⁸⁹Mo in the p1/2–g9/2 shell model with a Gaussian force, spin 1/2

⁸⁹Mo is modelled as four protons and nine neutrons outside an inert ⁷⁶Sr core, in the finite basis of the orbits 1p1/2 and 0g9/2 at ε = 0 and 0.9 MeV. They interact only through the force v exp(−r₁₂²/(0.6 b)²), for oscillator orbitals of length b, with v = −60, −60, 12 and 12 MeV in triplet-even, singlet-even, triplet-odd and singlet-odd states. Bound E, the lowest of the 167 levels with spin I = 1/2 and either parity.

After allowing for any numerical error, bounds are rounded outwards (lower ones down, upper ones up). Gaps come from the printed numbers, and each set of other percentages is rounded to sum to 100%.

Diagonal elements of the interaction V, in MeV:
p1/2–p1/2, J = 0, 1: −0.59, −0.82
p1/2–g9/2, J = 4, 5: −0.63, −0.38 (T = 0) and 0.04, −0.30 (T = 1)
g9/2–g9/2, J = 0…9: −1.45, −0.73, −0.39, −0.40, −0.20, −0.34, −0.13, −0.43, −0.08, −0.99
Between J = 0 pairs in p1/2, g9/2, V ≈ [−0.59, −0.52; −0.52, −1.45].

Average over all determinants of protons (p1/2)² (g9/2)², neutrons (p1/2)² (g9/2)⁷. Pair counts times means of the unrounded V, isospin 0 then 1, are 3·(−0.8177) + 3·(−0.5946) for p1/2–p1/2, 9·(−0.4939) + 27·(−0.1425) for p1/2–g9/2 and 7.7·(−0.6163) + 28.3·(−0.1823) for g9/2–g9/2. With Σε = 8.1, this centroid, taken without regard to spin, is −14.33.

H is the sum over 78 pairs of V + (ε₁ + ε₂)/12, whose lowest eigenvalues, with their (J, T), are at least −1.577 (0⁺, 1), −1.004 (1⁺, 0), −0.841 (9⁺, 0) and −0.560 (4⁻, 0). So E ≥ 78·(−1.577) ≥ −123.01. By Sasaki's bound one pair state holds at most (13 − 1)/2 = 6 pairs, so filling the multiplets gives E ≥ 18·(−1.577) + 18·(−1.004) + 42·(−0.841) ≥ −81.78.

Minimizing ⟨H⟩ over two-body density matrices that obey necessary conditions gives a lower bound. Coupled to good angular momentum, the matrix has 18 entries, with ⟨I²⟩ = 3/4 and ⟨T²⟩ ≥ 35/4. D, Q and G require ⟨O†O⟩ ≥ 0 for O = aa, a†a† and a†a, and T1 and T2 require ⟨O†O + OO†⟩ ≥ 0 for a†a†a† and a†a†a, in blocks labelled by the rank, parity and isospin of O. Where a row's optimum clearly violates a block not yet imposed, one is named. The last row gives up isospin averaging, to fix exactly Z = 4 valence protons.
conditions | blocks, largest size | E ≥ | gap | violated eigenvalue | time
D | 14, 2 | −92.46 | 4123% | G(1⁺, 0): −18 | 10 ms
DQ | 28, 2 | −61.42 | 2445% | G(1⁺, 0): −4.5 | 20 ms
DG | 38, 2 | −20.59 | 238% | Q(1⁺, 0): −0.095 | 30 ms
DQG | 52, 2 | −20.56 | 237% | T2(5/2⁺, 1/2): −0.39 | 40 ms
+T1 | 93, 5 | −19.92 | 202% | T2(11/2⁺, 1/2): −0.15 | 80 ms
+T2 | 140, 16 | −18.40 | 120% | – | 0.1 s
+sharp Z | 156, 32 | −18.22 | 110% | – | 0.2 s
From above, diagonalization in the better parity sector (3,447 states, 0.4 s) gives −16.18. So −18.22 ≤ E ≤ −16.18 MeV, with the lower bound from the +sharp Z row, whose own certificate isn't printed. Gaps to that upper bound are shares of 1.85 MeV, the trial state's gain below the centroid.

In the trial state, the DQG certificate's squares make up its gap of 4.38 MeV (G 77%, D 17%, Q 6%). Of its 24 G blocks, these matter most. Listed, from unrounded values, are the lowest eigenvalue at the DQ optimum, the MeV lost if the block is dropped, its squares' value in the trial state, and the main transitions in its leading square.
block | eigenvalue | loss | value | transitions
(1⁺, 1) | −1.17 | 2.0 | 1.28 | 82% g9/2→g9/2, 18% p1/2→p1/2
(1⁺, 0) | −4.50 | 1.2 | 0.21 | 74% g9/2→g9/2, 26% p1/2→p1/2
(5⁻, 0) | −2.71 | 1.1 | 1.13 | 80% g9/2→p1/2, 20% p1/2→g9/2
(3⁺, 0) | −1.73 | 0.91 | 0.02 | 100% g9/2→g9/2
(5⁺, 0) | −1.79 | 0.70 | 0.04 | 100% g9/2→g9/2
(7⁺, 0) | −1.60 | 0.60 | 0.08 | 100% g9/2→g9/2
(2⁺, 1) | 0.32 | 0.020 | 0.42 | 100% g9/2→g9/2
(9⁺, 0) | −1.58 | 0.010 | 0.03 | 100% g9/2→g9/2

The orbits' occupations (uncertified), and the number of pairs in the fullest J = 0 isotriplet:
optimum | p1/2 | g9/2 | pairs
DQ | 2.00 | 11.00 | 30.54
DQG | 3.02 | 9.98 | 3.55
+T1 | 3.26 | 9.74 | 3.41
+T2 | 3.67 | 9.33 | 3.33
diagonalization | 2.45 | 10.55 | 3.01

The lowest level of each of these spins, with the same H, has these two lower bounds and upper bound:
I | DQG | +T2, proton number fixed exactly | E ≤
1/2 | −20.56 | −18.22 | −16.18
3/2 | −20.56 | −18.20 | −16.33
5/2 | −20.55 | −18.17 | −16.52
7/2 | −20.55 | −18.12 | −16.70
9/2 | −20.54 | −18.05 | −17.32
11/2 | −20.52 | −17.96 | −16.41
13/2 | −20.49 | −17.86 | −16.52
These figures can't order I = 1/2, 3/2, 5/2, 7/2, 11/2 or 13/2 against I = 9/2.